Weighted cluster bounds for the extended Hubbard model of poly(1,3-cyclobutadienylene 3,4-thienylene)

An infinite chain of C8H4S units is modelled by one π orbital on each of the sites A, B, C, D, E, F, G, L (carbon); M (sulfur). Each cell's bonds, with the far end's cell offset in brackets, are of five types:
  α: E–F, G–L, with t = 2.6
  β: A–B, A–D, B–C, C–D, with t = 2.4
  γ: C–F, G–A(1), with t = 2.2
  δ: F–G, with t = 2.2
  ζ: E–M, L–M, with t = 1.7
Coordination numbers are 3 for A, C, F and G, and 2 for B, D, E, L and M.

  H = Σ_bonds [−t T_ij + V q_i q_j] + Σ_sites (U/2) q_i²,

with T_ij = Σ_σ (c†_iσ c_jσ + h.c.) and q_i = n_i − Z_i. Here V = 1.5 and U = 6; Z = 1 on A, B, C, D, E, F, G and L; Z = 2 on M. Energies are in eV. There are n = 10/9 electrons per site, or 10 per cell, and e is the ground-state energy per site. How well do clusters of 2 to 8 sites bound e from below?

Bounds are rounded outwards (lower ones down, upper ones up), and levels are rounded down unless marked “about”. Unless stated otherwise, gaps and percentages come from the printed numbers.

Single bonds. Sharing each site's terms equally among its bonds writes H − μ Σ q_i, with μ = 1, as a sum of two-site operators h.
  α, 2 per cell (1 = E, 2 = F): h = −2.6 T_12 + 1.5 q_1 q_2 + 1.5 q_1² + q_2² − 0.5 q_1 − (1/3) q_2. With N = 0 to 4 electrons the lowest levels are 29/6, 5/3 − (1/15)√1546 ≥ −0.9547, −4.7262, −1.7721 and 19/6.
  β, 4 per cell (1 = A, 2 = B): h = −2.4 T_12 + 1.5 q_1 q_2 + q_1² + 1.5 q_2² − (1/3) q_1 − 0.5 q_2. The levels are 29/6, 5/3 − (1/15)√1321 ≥ −0.7564, −4.3284, −1.5725 and 19/6.
  γ, 2 per cell (1 = C, 2 = F): h = −2.2 T_12 + 1.5 q_1 q_2 + (q_1² + q_2²) − (1/3)(q_1 + q_2). The levels are 25/6, −13/15, −4.1571, −23/15 and 17/6.
  δ, 1 per cell (1 = F, 2 = G): the same h as γ.
  ζ, 2 per cell (1 = E, 2 = M): h = −1.7 T_12 + 1.5 q_1 q_2 + 1.5(q_1² + q_2²) − 0.5(q_1 + q_2). The levels are 12, 6.25 − 0.05√1381 ≥ 4.3919, −0.9395, 0.75 − 0.05√1381 ≥ −1.1081 and 1.
A cell has ⟨Σ q_i⟩ = 0, so e ≥ [2 × (−4.7262) + 4 × (−4.3284) + 2 × (−4.1571) − 4.1571 + 2 × (−1.1081)]/9 ≥ −4.6060.

Upper bounds come from trial states. Uncorrelated sites, filled at random so as to minimize just the on-site terms, have energy 0. A Hartree–Fock state (local spins up to 0.33, hardly any net spin) gives e ≤ −1.7987. Matrix-product states of bond dimension 16, 40 and 100 give e ≤ −1.9177, −1.9249 and −1.9254. A gap is the distance from a lower bound to −1.9254, relative to the energy 1.9254 gained over the uncorrelated sites.

Anderson's clusters. Averaging a ground state over the lattice's symmetries keeps its energy and gives equivalent terms equal means. The equivalent sites are A ~ C, B ~ D, E ~ L and F ~ G. So if a cluster operator h has the same total coefficient, for each type of term, as one cell of H − μ Σ q_i, then 9e = ⟨h⟩, which is at least the lowest level λ of h over all sectors of particle number and Sᶻ. Each bound has its own best μ, and a cluster's means refer to a mixture of the lowest states of h with the right density. Several clusters (I, II, …) may share h, and then their λ add. In equal sharing, each of them counts once for every symmetric copy that it has per cell. The table gives the lower bound on e when each total is shared equally, and when the shares are optimized. Sites are named by position, so B1 is site B of cell 1.
row | sites | shape | bonds | largest sector | equal weights | optimized | gap | seconds
(a) | E0 F0 G0; B0 C0 F0; E0 F0 M0 | path; path; path | 1α 1δ; 1β 1γ; 1α 1ζ | 9 | −3.2626 | −3.1198 | 62% | 0.3
(b) | C0 E0 F0 G0; A0 B0 C0 D0; E0 F0 L0 M0 | star; 4-ring; path | 1α 1γ 1δ; 4β; 1α 2ζ | 36 | −2.4843 | −2.1980 | 14% | 0.5
(c) | B0 C0 E0 F0 G0; E0 F0 G0 L0 M0; A0 B0 C0 D0 F0 | tree; 5-ring; 4-ring, one dangling site | 1α 1β 1γ 1δ; 2α 1δ 2ζ; 4β 1γ | 100 | −2.5165 | −2.1234 | 10% | 1
(d) | C0 E0 F0 G0 M0; A0 B0 C0 D0 F0; E0 F0 G0 L0 M0 | tree; 4-ring, one dangling site; 5-ring | 1α 1γ 1δ 1ζ; 4β 1γ; 2α 1δ 2ζ | 100 | −2.3631 | −2.0869 | 8.4% | 2
(e) | B0 C0 E0 F0 G0 M0; A0 B0 C0 D0 E0 F0; C0 E0 F0 G0 L0 M0 | tree; 4-ring, two dangling sites; 5-ring, one dangling site | 1α 1β 1γ 1δ 1ζ; 1α 4β 1γ; 2α 1γ 1δ 2ζ | 400 | −2.4357 | −2.0485 | 6.4% | 8
(f) | B0 C0 E0 F0 G0 M0; G0 A1 B1 C1 D1 F1; C0 E0 F0 G0 L0 M0 | tree; 4-ring, two dangling sites; 5-ring, one dangling site | 1α 1β 1γ 1δ 1ζ; 4β 2γ; 2α 1γ 1δ 2ζ | 400 | −2.6137 | −2.0252 | 5.2% | 5
(g) | B0 C0 E0 F0 G0 L0 M0; A0 B0 C0 D0 E0 F0 G0 | 5-ring, two dangling sites; 4-ring, three dangling sites | 2α 1β 1γ 1δ 2ζ; 1α 4β 1γ 1δ | 1225 | −2.3556 | −2.0088 | 4.3% | 8
(h) | A0 B0 C0 D0 E0 F0 G0 M0; B0 C0 D0 E0 F0 G0 L0 M0 | 4-ring, four dangling sites; 5-ring, three dangling sites | 1α 4β 1γ 1δ 1ζ; 2α 2β 1γ 1δ 2ζ | 4900 | −2.2041 | −1.9840 | 3.0% | 49
(i) | B0 C0 D0 E0 F0 G0 L0 M0; F0 G0 L0 A1 B1 C1 D1 F1 | 5-ring, three dangling sites; 4-ring, four dangling sites | 2α 2β 1γ 1δ 2ζ; 1α 4β 2γ 1δ | 4900 | −2.2530 | −1.9994 | 3.8% | 43
With equal weights (c), (e) and (f) each lose to some smaller cluster. Optimized, (b) with 4 sites beats every equal-weight row.

Number the sites as listed, from 1. Row (a) has bonds α 12, δ 23 in I, β 12, γ 23 in II and α 12, ζ 13 in III. In its certificate, at μ = 0.07, h is the sum over rows of the coefficient times the average of the operators.
operators | equal share | mean at equal shares (uncertified) | optimized coefficient, rounded
T_ij on α bonds, total −5.2:
  I: T_12 | 1/2 | 1.35 | −3.4
  III: T_12 | 1/2 | 1.71 | −1.8
q_i² on E and L, total 6:
  I: q_1² | 1/2 | 0.28 | 1.07
  III: q_1² | 1/2 | 0.43 | 4.93
q_i² on F and G, total 6:
  I: q_2² | 1/5 | 0.46 | 5.13
  I: q_3² | 1/5 | 0.32 | −0.14
  II: q_3² | 2/5 | 0.10 | −0.01
  III: q_2² | 1/5 | 0.39 | 1.02
q_i q_j on α bonds, total 3:
  I: q_1 q_2 | 1/2 | −0.21 | 0.8
  III: q_1 q_2 | 1/2 | −0.29 | 2.2
q_i on E and L, total −0.14:
  I: q_1 | 1/2 | 0.09 | −0.35
  III: q_1 | 1/2 | 0.07 | 0.21
q_i on F and G, total −0.14:
  I: q_2 | 1/5 | −0.04 | −1.37
  I: q_3 | 1/5 | −0.01 | 0.01
  II: q_3 | 2/5 | −0.03 | 0.01
  III: q_2 | 1/5 | 0.17 | 1.21
The terms that leave no choice add −2.2 T_23 + 1.5 q_2 q_3 on I; −9.6 T_12 − 4.4 T_23 + 6 q_2² + 6 q_1² + 6 q_1 q_2 + 3 q_2 q_3 − 0.14 q_2 − 0.14 q_1 on II; −3.4 T_13 + 3 q_3² + 3 q_1 q_3 − 0.07 q_3 on III.
With 0, 1, 2, … electrons the lowest levels are about 10.07, −0.61, −6.007, −6.009, −6.006, −1.77, 6.65 on I; 21.26, −2.64, −18.182, −18.187, −18.194, −2.91, 20.72 on II; 24.87, 8.82, −2.23, −3.883, −3.881, 0.32, 9.57 on III. The proved minima give e ≥ [−6.0093 − 18.1943 − 3.8832]/9 ≥ −3.1208. A separate certificate, not shown, has less rounded coefficients, and its own minima over all particle numbers give −3.1198. Equal weights let ⟨T_12⟩ in III exceed ⟨T_12⟩ in I by 0.36, and the optimum brings both to about 1.54.

Reweighting (a) gains 0.1428, or 11% of its gap at equal weights. By the unrounded bounds of separate runs, reweighting only q_i² gives 76% of that gain, only q_i gives 24%, only T_ij gives 11% and only q_i q_j gives 3%. Reweighting all but q_i² gives 37%, all but q_i gives 81%, all but T_ij gives 98% and all but q_i q_j gives over 99%.

The gap 1.1944 of (a) splits among the terms of H by the difference of their uncertified means:
term | coefficient per site | mean in the bound | in the best trial state | part of the gap
T_ij on α bonds | −26/45 | 1.5422 | 1.4842 | 0.0335
T_ij on β bonds | −16/15 | 1.8210 | 0.9023 | 0.9799
T_ij on δ bonds | −11/45 | 1.1317 | 0.7657 | 0.0895
T_ij on ζ bonds | −17/45 | 0.9665 | 0.7268 | 0.0906
q_i² on A and C | 2/3 | 0.4438 | 0.2991 | −0.0965
q_i² on B and D | 2/3 | 0.4217 | 0.2310 | −0.1271
q_i q_j on β bonds | 2/3 | −0.3687 | −0.0951 | 0.1824
Eight smaller terms, not listed, make up 0.0420. These approximate parts add up to 1.1943.

Result: −1.9840 ≤ e ≤ −1.9254 eV, a gap of 3.0%. The lower bound comes from row (h), by a separate certificate that is not shown. The best mean-field energy found, −1.7987, is too high by 0.1267 to 0.1853.